Weighted clusters for the spin-1/2 Heisenberg model in a field on the square-kagome lattice with centred octagons, J = (1, 1, 1, 1), h = 3

Spins 1/2 sit on the infinite square-kagome lattice with centred octagons. Its 2D cell has seven sites (A, B1, B2, C1 to C4), and C2(0,1) is C2 shifted by (0,1) cells. Each cell's 20 bonds form four symmetry classes:
class 1, J₁ = 1: B1–C1, B1–C2, B1–C3, B1–C4, B2–C1, B2–C2(0,1), B2–C3(1,0), B2–C4(1,1) (making a connected net)
class 2, J₂ = 1: C1–C2(0,1), C1–C3, C2–C4, C3–C4(0,1) (making squares)
class 3, J₃ = 1: A–B1, A–B1(1,0), A–B2, A–B2(0,−1) (spokes, making a connected net)
class 4, J₄ = 1: A–C1, A–C2, A–C3(1,0), A–C4(1,0) (spokes, making four-arm stars)
H = Σ J Sᵢ·Sⱼ − h Σ Sᶻᵢ counts each bond once, with h = 3 and ħ = 1. Bound the ground-state energy per site, e.

Bounds are rounded outwards (lower ones down, upper ones up), and the levels in the term-by-term sum down; a tiny safety margin can shift even round values. Unless stated otherwise, gaps and percentages come from the printed numbers.

Let c₁, c₂, c₃, c₄ be the means of ⟨S·S⟩ over each class and m(A), m(B), m(C) those of ⟨Sᶻ⟩ over each letter's sites. Then e = (8/7)c₁ + (4/7)c₂ + (4/7)c₃ + (4/7)c₄ − (3/7)m(A) − (6/7)m(B) − (12/7)m(C). Let each bond take the field 0.375 |J| from an A site, 0.5 |J| from a B site and 0.6 |J| from a C site. One bond splits by its total Sᶻ, with levels −0.25 ± √0.2525, −0.3, 0.8 in class 1; −0.75, 0.25, −0.35, 0.85 in class 2; −0.25 ± √(0.5² + 0.0625²), −0.1875, 0.6875 in class 3; −0.7625, 0.2625, −0.2375, 0.7375 in class 4. Term by term, e ≥ −(8/7) × 0.7525 − (4/7) × 0.75 − (4/7) × 0.7539 − (4/7) × 0.7625 > −2.1551.

Any state bounds e from above. These repeat a unit along the given cell vectors, perhaps with commuting or disjoint gates on top, so that interval arithmetic can evaluate them on the infinite lattice.
optimized unit | repeated by | e ≤
14 unentangled spins | (1,1) (1,−1) | −0.9415
14 spins with 40 commuting gates exp(−iθSᶻSᶻ), one a bond, in local axes | (1,1) (1,−1) | −1.0080
one 14-site cluster | (1,0) (0,2) | −1.0038
one 14-site cluster joined by three 4-site gates | (1,0) (0,2) | −1.0195

For Anderson's cluster bound, spread one cell's total couplings, 8 for c₁, 4 for c₂, 4 for c₃, 4 for c₄, −3 for m(A), −6 for m(B) and −12 for m(C), over the matching terms in a cluster, to make an operator W. Averaged over its symmetry copies, ⟨W⟩ = 7e in the ground state, so e ≥ λ/7 for its lowest eigenvalue λ. The weights can be tuned, and other terms added with weights that cancel over equivalent places, since neither changes that average. These are six of 50 clusters tried with tuned weights, each the best trade-off of bound and simplicity in its size range, except V, picked as a weaker contrast:
I, a triangle with three of its ten neighbours: A, B2, C1, C2(0,1), C3(1,0), A(0,1)
II, a triangle with five of its ten neighbours: A, B2, C1, C2(0,1), C3(1,0), B1, C3, A(0,1)
III, a class-3 bond with eight of its ten neighbours: A, B1, C1, C2, C3, C4, B2, B2(0,−1), C3(1,0), C4(1,0)
IV, A with its eight neighbours and three further sites: A, B1, C1, C2, B2, B2(0,−1), B1(1,0), C3(1,0), C4(1,0), A(1,0), C1(1,0), C2(1,0)
V, a class-2 square with its eight neighbours: C1, C3, C4(0,1), C2(0,1), B1, B2, B1(0,1), B2(−1,0), A, A(−1,0), A(0,1), A(−1,1)
VI, a class-3 bond with its ten neighbours and two further sites: A, B1, A(−1,0), B1(1,0), C1, C2, C3, C4, B2, B2(0,−1), C3(1,0), C4(1,0), C1(0,−1), C2(0,1)

The table has certified lower bounds on e, with the number of free weights in brackets. The gap is from a row's best bound to the best trial state's energy, relative to that energy's magnitude, 1.0195.
cluster | sites | bonds by class | equal weights | tuned weights | added pair terms | added three-site terms | gap | seconds
I | 6 | 3+1+2+3 | −1.1926 | −1.0958 (8) | −1.0902 (22) | −1.0856 (60) | 6.5% | 0.5
II | 8 | 5+2+3+3 | −1.2033 | −1.0749 (14) | −1.0721 (40) | −1.0707 (114) | 5.0% | 1
III | 10 | 8+2+3+4 | −1.2140 | −1.0577 (8) | −1.0562 (28) | −1.0534 (101) | 3.3% | 6
IV | 12 | 10+2+5+6 | −1.2435 | −1.0450 (14) | −1.0407 (50) | −1.0394 (211)* | 2.0% | 50
V | 12 | 8+4+8+4 | −1.0831 | none free | none free | none free | 6.2% | 0.7
VI | 14 | 12+4+5+6 | −1.1900 | −1.0368 (17) | −1.0317 (71) | not run | 1.2% | 36
A * marks a search that stopped early. On VI, tuned weights close 90% of the gap from −1.1900 and added pair terms 3.0%. The 10 sites of III beat the 12 of V by 0.0297.

Number the sites of III from 1 to 10. Each row's terms share its weight evenly.
for | terms | equal weight | mean in a ground state of that W | tuned weight
c₁ | 2–3, 2–4 | 2 | −0.011 | 3.28
c₁ | 2–5, 2–6 | 2 | 0.007 | 1.96
c₁ | 3–7, 4–8 | 2 | −0.145 | 1.71
c₁ | 7–9, 8–10 | 2 | 0.226 | 1.05
c₂ | 3–5, 4–6 | 4 | −0.707 | 4
c₃ | 1–2 | 4/3 | −0.413 | 1.43
c₃ | 1–7, 1–8 | 8/3 | −0.321 | 2.57
c₄ | 1–3, 1–4 | 2 | −0.039 | 2.74
c₄ | 1–9, 1–10 | 2 | −0.268 | 1.26
m(A) | 1 | −3 | −0.192 | −3
m(B) | 2 | −2 | 0.389 | −3.25
m(B) | 7, 8 | −4 | 0.414 | −2.75
m(C) | 3, 4 | −4 | −0.065 | −6.99
m(C) | 5, 6 | −4 | 0.091 | −4.39
m(C) | 9, 10 | −4 | 0.462 | −0.62
Equal weights let m(C) be −0.065 on site 3 but 0.462 on the equivalent site 9. Tuning gives these two terms the weights −3.5 and −0.31, and both means become 0.330 in a mixture of the tuned W's lowest states. For total Sᶻ = 1, 2, 3, 4, 5, W's lowest levels are −7.4012, −7.4011, −7.4037, −7.4036, −5.5000, and no other sector goes below the least of them. With these rounded weights, interval Cholesky factorization proves W ≥ −7.4037, so e ≥ −1.0577.

That optimum still tells apart operators that the lattice makes equivalent. Added terms equalize the sets (a) and (b) in turn, each the best of up to four tried, using six of the 20 further free weights.
set | added terms | mean just before its turn | weight
(a) | Sᶻ₃Sᶻ₄ | 0.115 | −0.141
(a) | Sᶻ₃Sᶻ₉, Sᶻ₄Sᶻ₁₀ | 0.117 | 0.461
(a) | Sᶻ₅Sᶻ₆ | 0.097 | −0.537
(a) | Sᶻ₉Sᶻ₁₀ | 0.124 | 0.217
(b) | SˣSˣ + SʸSʸ on 3–4 | 0.095 | −0.28
(b) | SˣSˣ + SʸSʸ on 3–9, 4–10 | 0.106 | 0.304
(b) | SˣSˣ + SʸSʸ on 5–6 | 0.095 | −0.125
(b) | SˣSˣ + SʸSʸ on 9–10 | 0.112 | 0.101
The 15 earlier weights are now 3.012, 1.841, 1.999, 1.148, 4, 1.301, 2.699, 2.722, 1.278, −3, −2.923, −3.077, −7.179, −3.989, −0.832. With this rounding, W ≥ −7.3969, so e ≥ −1.0567, a gain of 0.001. With unrounded weights, the two steps bring 50% and 50% of the gain. The table's −1.0562 comes from a separate certificate, with all 28 free weights tuned to seven decimals.

The best lower bound is the table's entry for VI with added pair terms, whose certificate isn't printed. So −1.0317 ≤ e ≤ −1.0195, which is 0.0780 to 0.0902 below the unentangled state's −0.9415. Diagonalizing 14 sites with periods (1,1) (1,−1) gives an uncertified −1.0306.
uncertified mean | optimum of cluster VI | best trial state | difference × coefficient in e
c₁ | 0.2008 | 0.2363 | 0.0406
c₂ | 0.1125 | 0.2105 | 0.0560
c₃ | −0.2261 | −0.2707 | −0.0255
c₄ | −0.2906 | −0.3217 | −0.0178
m(A) | −0.2190 | −0.3180 | 0.0424
m(B) | 0.4585 | 0.4694 | −0.0093
m(C) | 0.4264 | 0.4698 | −0.0744
The last column adds up to 0.0120, which differs from cluster VI's gap of 0.0122 owing to rounding.

Retuning cluster IV, without added terms, at other values of h gives these bounds, beside some of its uncertified means:
h | e ≥ | m(A) | m(B) | m(C)
0 | −0.6743 | 0.00 | 0.00 | 0.00
1 | −0.7452 | −0.18 | 0.36 | 0.00
2 | −0.8469 | −0.04 | 0.44 | 0.04
4 | −1.3914 | −0.24 | 0.46 | 0.45
5 | −1.7858 | 0.31 | 0.45 | 0.50
7 | −2.7858 | 0.50 | 0.50 | 0.50
Used as a trial state at another h, the original ground state has energy e + (−(1/7)m(A) − (2/7)m(B) − (4/7)m(C))(h − 3), which can't be below that row's bound. Since e ≤ −1.0195, h = 4 gives (1/7)m(A) + (2/7)m(B) + (4/7)m(C) ≤ (−1.3914 + 1.0195)/(−1) ≤ 0.372 and h = 2 gives (1/7)m(A) + (2/7)m(B) + (4/7)m(C) ≥ (−0.8469 + 1.0195)/1 ≥ 0.172.